Three-index conditions on a few orbitals: quartet CoN⁺ at 2.3 Å, (11e, 9o)

The bond is stretched from 1.58 to 2.3 Å. H is the Coulomb Hamiltonian of 11 electrons in the 9 natural orbitals of a ⁴B₁ CASSCF/cc-pVDZ solution, with 11 inner orbitals (7 a₁, 2 b₁, 2 b₂) kept full. This finite model is defined by its integrals in double precision, and its lower bounds say nothing about the continuum.

Orbitals (C2v labels; main atomic weights):
1 (b₁): Co 3dπ
2 (a₂): Co 3dδ
3 (a₁): σ; N 2p 55%, Co 4s 35%
4 (b₂): Co 3dπ
5 (a₁), 6 (a₁): Co 3d
7 (b₁), 8 (b₂): N 2pπ
9 (a₁): σ*; Co 4s 50%, N 2p 42%

The determinant Φ with occupations |222211100⟩ and unpaired spins up lies at −1434.9806 hartree. E is H's lowest quartet eigenvalue, in millihartree (mEh) from there, and −E will be called the correlation energy. On which orbitals must T1 and T2′ be imposed to mend the DQG lower bound?

Energy bounds are rounded outwards (lower ones down, upper ones up). The gaps and percentages that follow come from the printed numbers.

⟨H⟩ is linear in the one- and two-electron density matrices (the moments), so its minimum under conditions that every state obeys is a lower bound, here certified in interval arithmetic. The minimizing moments are called the optimum. With annihilators a, occupations n = a†a and their total N, ⟨B†B⟩ ≥ 0 for any linear combination B of monomials aa (D), a†a† (Q) or a†a (G). For aaa (T1) or a†aa (T2), the three-electron terms cancel in ⟨B†B + BB†⟩ ≥ 0. T2′ is ⟨B†B + CC†⟩ ≥ 0, where C is of type a†aa and B adds single annihilators to it. With S_z = S = 3/2, the sum rules are ⟨X(N↑ − 7)⟩ = ⟨X(N↓ − 4)⟩ = ⟨XS₊⟩ = 0 for X = 1 or a†a.

Full CI (950 ⁴B₁ functions) gives a state Ψ with the leading weights |222111110⟩ 0.437, |221111111⟩ 0.171, |112221110⟩ 0.121, |220111112⟩ 0.088, |111221111⟩ 0.048, |222211100⟩ 0.036 and occupations 1.794, 1.793, 1.501, 1.223, 1.204, 0.999, 0.999, 0.984, 0.503. Φ has little weight in it, so the correlation energy here includes a change of configuration. Another quartet lies only about 1.2 mEh higher, so an optimum may resemble a mixture of states more than Ψ. Ψ proves E ≤ −585.55 and is numerically exact, so a lower bound's gap to that is its own slack. DQG gives E ≥ −623.1 in 1.3 s, a gap of 37.55 mEh, or 6.4% of the correlation energy.

Restricted to k orbitals, T1 and T2′ are matrices with one row for each operator, or C(2k,3) + 2k C(2k,2) + 2k rows. The DQG optimum, with (uncertified) occupations 1.452, 1.437, 1.556, 1.421, 1.381, 1.345, 0.988, 0.976, 0.443, violates them by over 10⁻⁵ on 13 of the 36 pairs, 64 of the 84 triples and 123 of the 126 quadruples of orbitals. An eigenvalue is the least value of a condition's mean square over B with coefficients of norm 1. Each line below adds the conditions on one of the most violated sets to DQG, or on all sets of a size at once, as separate matrices.
orbitals | rows | lowest eigenvalue | E ≥ | DQG gap closed
{3,6} | 32 | −0.049 | −623.1 | 0%
{6,9} | 32 | −0.034 | −623.1 | 0%
{3,5,6} | 116 | −0.070 | −623.0 | 0.3%
{3,6,9} | 116 | −0.056 | −622.8 | 0.8%
{3,6,8} | 116 | −0.051 | −623.1 | 0%
{3,5,6,9} | 288 | −0.078 | −622.2 | 2.4%
{3,5,6,8} | 288 | −0.072 | −623.0 | 0.3%
{3,5,6,7} | 288 | −0.071 | −623.0 | 0.3%
{1,3,5,6} | 288 | −0.071 | −622.9 | 0.5%
all pairs | 1152 | – | −622.9 | 0.5%

Now grow the best of those quadruples, 3 [σ], 5, 6 [Co 3d] and 9 [σ*], by adding each time the orbital that exposes the lowest eigenvalue. The DQG optimum violates T1 on the set. For B = a₉↓a₆↓a₃↓ (braces are anticommutators), {B†, B} = n₃↓n₆↓n₉↓ + (1−n₃↓)(1−n₆↓)(1−n₉↓) = 1 − n₃↓ − n₆↓ − n₉↓ + n₃↓n₆↓ + n₃↓n₉↓ + n₆↓n₉↓ has the mean 0.141 in Ψ, but −0.056 in that optimum.
The DQG optimum violates T2′ on the set. For B = a†₃↑a₆↓a₃↓, {B†, B} = (1−n₃↑)n₃↓n₆↓ + n₃↑(1−n₃↓)(1−n₆↓) = n₃↑ − n₃↑n₃↓ − n₃↑n₆↓ + n₃↓n₆↓ has the mean 0.152 in Ψ, but −0.049 in that optimum. With 288 rows on {3,5,6,9} (1.5 s), E ≥ −622.2: 2.4% of the DQG gap is closed.

Adding orbital 1, 2, 4, 7 or 8 would expose an eigenvalue of −0.024, −0.031, −0.014, −0.043 or −0.039, so 7 [N 2pπ] is next. The previous optimum violates T1 on the enlarged set. Take B₁ = a₉↓a₉↑a₇↓ and B₂ = a₉↓a₇↑a₃↓.
rounded mean of | Ψ | optimum
{B₁†, B₁} = n₇↓n₉↑n₉↓ + (1−n₇↓)(1−n₉↑)(1−n₉↓) = 1 − n₇↓ − n₉↑ − n₉↓ + n₇↓n₉↑ + n₇↓n₉↓ + n₉↑n₉↓ | 0.477 | 0.565
{B₂†, B₂} = n₃↓n₇↑n₉↓ + (1−n₃↓)(1−n₇↑)(1−n₉↓) | 0.146 | 0.061
{B₁†, B₂} = [n₉↓ + (1−n₉↓)]a†₇↓a†₉↑a₇↑a₃↓ = a†₇↓a†₉↑a₇↑a₃↓ | 0.254 | 0.228
In the last column the cross term's size exceeds the Cauchy–Schwarz limit √(0.565×0.061) = 0.186. For B = B₁ − 2B₂, ⟨B†B + BB†⟩ = 0.565 + 4×0.061 − 4×0.228 = −0.103, against 0.045 in Ψ.
The previous optimum violates T2′ on the enlarged set. Take B₁ = a†₇↑a₉↓a₉↑ and B₂ = a†₇↓a₉↓a₃↓.
rounded mean of | Ψ | optimum
{B₁†, B₁} = (1−n₇↑)n₉↑n₉↓ + n₇↑(1−n₉↑)(1−n₉↓) = n₇↑ − n₇↑n₉↑ − n₇↑n₉↓ + n₉↑n₉↓ | 0.476 | 0.542
{B₂†, B₂} = n₃↓(1−n₇↓)n₉↓ + (1−n₃↓)n₇↓(1−n₉↓) | 0.146 | 0.066
{B₁†, B₂} = [n₉↓ + (1−n₉↓)]a†₇↓a†₉↑a₇↑a₃↓ = a†₇↓a†₉↑a₇↑a₃↓ | 0.254 | 0.228
In the last column the cross term's size exceeds the Cauchy–Schwarz limit √(0.542×0.066) = 0.189. For B = B₁ − 2B₂, ⟨B†B + BB†⟩ = 0.542 + 4×0.066 − 4×0.228 = −0.106, against 0.044 in Ψ. With 580 rows on {3,5,6,7,9} (1.8 s), E ≥ −621.1: 5.3% of the DQG gap is closed.

Adding orbital 1, 2, 4 or 8 would expose an eigenvalue of −0.081, −0.034, −0.015 or −0.039, so 1 [Co 3dπ] is next. The previous optimum violates T1 on the enlarged set. Take B₁ = a₇↑a₆↓a₁↓ and B₂ = a₇↓a₇↑a₃↓.
rounded mean of | Ψ | optimum
{B₁†, B₁} = n₁↓n₆↓n₇↑ + (1−n₁↓)(1−n₆↓)(1−n₇↑) = 1 − n₁↓ − n₆↓ − n₇↑ + n₁↓n₆↓ + n₁↓n₇↑ + n₆↓n₇↑ | 0.184 | 0.162
{B₂†, B₂} = n₃↓n₇↑n₇↓ + (1−n₃↓)(1−n₇↑)(1−n₇↓) | 0.001 | 0.001
{B₁†, B₂} = −[n₇↑ + (1−n₇↑)]a†₁↓a†₆↓a₇↓a₃↓ = −a†₁↓a†₆↓a₇↓a₃↓ | 0.000 | −0.058
In the last column the cross term's size exceeds the Cauchy–Schwarz limit √(0.162×0.001) = 0.013. For B = B₁ + 2B₂, ⟨B†B + BB†⟩ = 0.162 + 4×0.001 − 4×0.058 = −0.066, against 0.188 in Ψ.
The previous optimum violates T2′ on the enlarged set. Take B₁ = a†₃↓a₇↑a₁↓ and B₂ = a†₆↓a₇↓a₇↑.
rounded mean of | Ψ | optimum
{B₁†, B₁} = n₁↓(1−n₃↓)n₇↑ + (1−n₁↓)n₃↓(1−n₇↑) = n₃↓ − n₁↓n₃↓ + n₁↓n₇↑ − n₃↓n₇↑ | 0.197 | 0.193
{B₂†, B₂} = (1−n₆↓)n₇↑n₇↓ + n₆↓(1−n₇↑)(1−n₇↓) | 0.000 | 0.001
{B₁†, B₂} = −[n₇↑ + (1−n₇↑)]a†₁↓a†₆↓a₇↓a₃↓ = −a†₁↓a†₆↓a₇↓a₃↓ | 0.000 | −0.058
In the last column the cross term's size exceeds the Cauchy–Schwarz limit √(0.193×0.001) = 0.014. For B = B₁ + 3B₂, ⟨B†B + BB†⟩ = 0.193 + 9×0.001 − 6×0.058 = −0.146, against 0.197 in Ψ. With 1,024 rows on {1,3,5,6,7,9} (2.9 s), E ≥ −619.5: 9.6% of the DQG gap is closed.

Adding orbital 2, 4 or 8 would expose an eigenvalue of −0.056, −0.038 or −0.038, so 2 [Co 3dδ] is next. With 1,652 rows on {1,2,3,5,6,7,9} (3.5 s), E ≥ −615.6: 20% of the DQG gap is closed.

Adding orbital 4 or 8 would expose an eigenvalue of −0.21 or −0.071, so 4 [Co 3dπ] is next. With 2,496 rows on {1,2,3,4,5,6,7,9} (7.3 s), E ≥ −602.00: 56% of the DQG gap is closed.

Orbital 8 [N 2pπ] comes last. With 3,588 rows on {1,2,3,4,5,6,7,8,9} (15 s), E ≥ −588.82: 91% of the DQG gap is closed, and 3.27 mEh (0.56% of the correlation energy) is left.

So 8 of the 9 orbitals, with 70% of the rows, bring 62% of what all 9 gain.